Free energy of the spin-½ XXZ model on the sodalite net at T = 8

The infinite sodalite net has sites A to F in each cell (x,y,z). The bonds are A–B, A–C, A–D(1,0,0), A–E(0,0,−1), B–C(0,1,0), B–D, B–F(0,0,−1), C–E, C–F(1,0,0), D–E(0,1,0), D–F, E–F and their translates, where a bare letter means cell 0. Each site has Pauli matrices X, Y, Z, and H is the sum of −XᵢXⱼ − YᵢYⱼ − 3 ZᵢZⱼ over bonds. Bound f = −T ln tr e^(−H/T) per site.

Bounds are rounded outwards (lower ones down, upper ones up). Gaps and their scale Δ come from the printed numbers, and Δ is rounded up.

Cover the lattice with copies of a tile of N sites. The product of their Gibbs states gives Nf ≤ −T ln tr e^(−H_tile/T) + ⟨cut bonds⟩ (Gibbs–Bogoliubov). For a lower bound, put bonds related by H's symmetries in one class, and divide each coupling in the tile by the share of its class that the tiles keep. H is then the mean of that tiling's symmetric images, and as f is concave in H, Nf is at least the scaled tile's free energy.

The tile 1 = A, 2 = B, 3 = C, 4 = D, 5 = E, 6 = F has these levels, with Sᶻ = ΣZᵢ/2.
Sᶻ = 0: −6.996, −1 − √33 (×2), 1 − √57 (×2), −6.515, 1.591, 2, 4 (×2), −1 + √33 (×2), 8 (×2), 8.134, 1 + √57 (×2), 10, 19.404, 20.381
Sᶻ = ±1: −7.446, −4√3 (×2), −6.342 (×2), −6, 1.330, 3.377 (×2), 6, 4√3 (×2), 8.965 (×2), 12.116
Sᶻ = ±2: on ↑↑↑↑↑↓, ↑↑↑↑↓↑, ↑↑↑↓↑↑, ↑↑↓↑↑↑, ↑↓↑↑↑↑, ↓↑↑↑↑↑, [−6, −2, −2, 0, 0, 0; −2, −6, 0, −2, 0, 0; −2, 0, −6, 0, −2, 0; 0, −2, 0, −6, 0, −2; 0, 0, −2, 0, −6, −2; 0, 0, 0, −2, −2, −6] gives −10, −8 (×2), −4 (×2), −2
Sᶻ = ±3: −18
With them unrounded, the trace is 2e^(9/4) + 2e^(5/4) + 4e^(1) + 2e^(0.93) + e^(0.87) + … ≈ 102.326, and the cut bonds average zero, so f ≤ −6.1708. Scaling 1–2, 1–3, 2–4, 3–5, 4–6, 5–6 by 2 makes the trace 2e^(9/2) + 2e^(5/2) + 4e^(2) + 2e^(1.86) + e^(1.75) + … ≈ 352.2, so f ≥ −7.8190.

These are the bounds from the most compact tiles found, with times that leave out that search.
N | bonds kept | f ≥ | f ≤ | time
6 | 6 of 12 | −7.8190 | −6.1708 | 0.02 s
12 | 15 of 24 | −7.5481 | −6.3518 | 2 s

Now order the sites by z, then y, then x, then letter. Give each a shield, a few earlier sites, and let h be its bonds to earlier sites. By strong subadditivity, f is at least the mean over sites of ⟨h⟩ − T[S(site and shield) − S(shield)]. Each term alone is at least −T ln λmax(R), where R is e^(−h/T) traced over the site.
A has the earlier neighbour E(0,0,−1), and R = 2.164. Its shield then grows by B(0,−1,0), F(0,0,−1), F(1,0,−1), A(−1,0,0).
B has the earlier neighbours A, F(0,0,−1), and R has eigenvalues 2.000, 2.100, 2.628 (×2). Its shield then grows by A(−1,0,0), E(0,1,−1), C(−1,0,0).
C has the earlier neighbours A, B(0,−1,0), and R has eigenvalues 2.000, 2.100, 2.628 (×2). Its shield then grows by D(0,−1,0), D(1,−1,0), C(−1,0,0).
D has the earlier neighbours B, A(−1,0,0), and R has eigenvalues 2.000, 2.100, 2.628 (×2). Its shield then grows by C(−1,0,0), C, D(0,−1,0).
E has the earlier neighbours C, D(0,−1,0), and R has eigenvalues 2.000, 2.100, 2.628 (×2). Its shield then grows by D, C(−1,0,0), F(0,−1,0).
F has the earlier neighbours E, D, C(−1,0,0), and R has eigenvalues 2.164 (×4), 2.319 (×2), 3.459 (×2). Its shield then grows by E(−1,0,0), F(−1,0,0).
So −(4/3) ln(2.164 × 2.628 × 2.628 × 2.628 × 2.628 × 3.459) gives f ≥ −7.84. The Markov entropy decomposition instead minimizes that mean over density matrices that agree wherever their images under H's symmetries overlap, with shields grown to k sites. Its gap to the best tiling's f ≤ −6.3518 is given relative to Δ = 1.47, the most that the best lower bound lets f lie below −T ln 2.
k | unknown averages | f ≥ | gap/Δ | time
1 | 14 | −7.6529 | 89% | 0.3 s
2 | 16 | −7.4262 | 73% | 0.2 s
3 | 55 | −7.1800 | 56% | 0.6 s
4 | 204 | −7.0981 | 51% | 2 s
5 | 1195 | −7.0130 | 45% | 16 s

These are some uncertified averages in the density matrices that attain those bounds, with a dash where none of them holds the sites.
average | k = 1 | k = 2 | k = 5
⟨XX⟩ on A, B | 0.028 | 0.040 | 0.050
⟨ZZ⟩ on A, B | 0.622 | 0.595 | 0.519
⟨ZZ⟩ on A, B(0,−1,0) | 0.983 | 0.610 | 0.442
⟨ZZ⟩ on E(0,0,−1), B(0,−1,0) | – | 0.971 | 0.443
⟨ZZ⟩ on A, F(0,0,−1) | 0.983 | 0.963 | 0.440

With translations as the only lattice symmetry, k = 4 gives −7.1872. For comparison, the high-temperature series −T ln 2 − 11T⁻¹ + 6T⁻² + (31/3)T⁻³ is no bound. It is set beside the bounds on f here.
T | k = 4 ≥ | tiles ≤ | series
32 | −22.523 | −22.391 | −22.518
16 | −11.791 | −11.505 | −11.752
8 | −7.099 | −6.351 | −6.806
4 | −6.037 | −4.303 | −4.986
2 | −6.001 | −3.874 | −4.095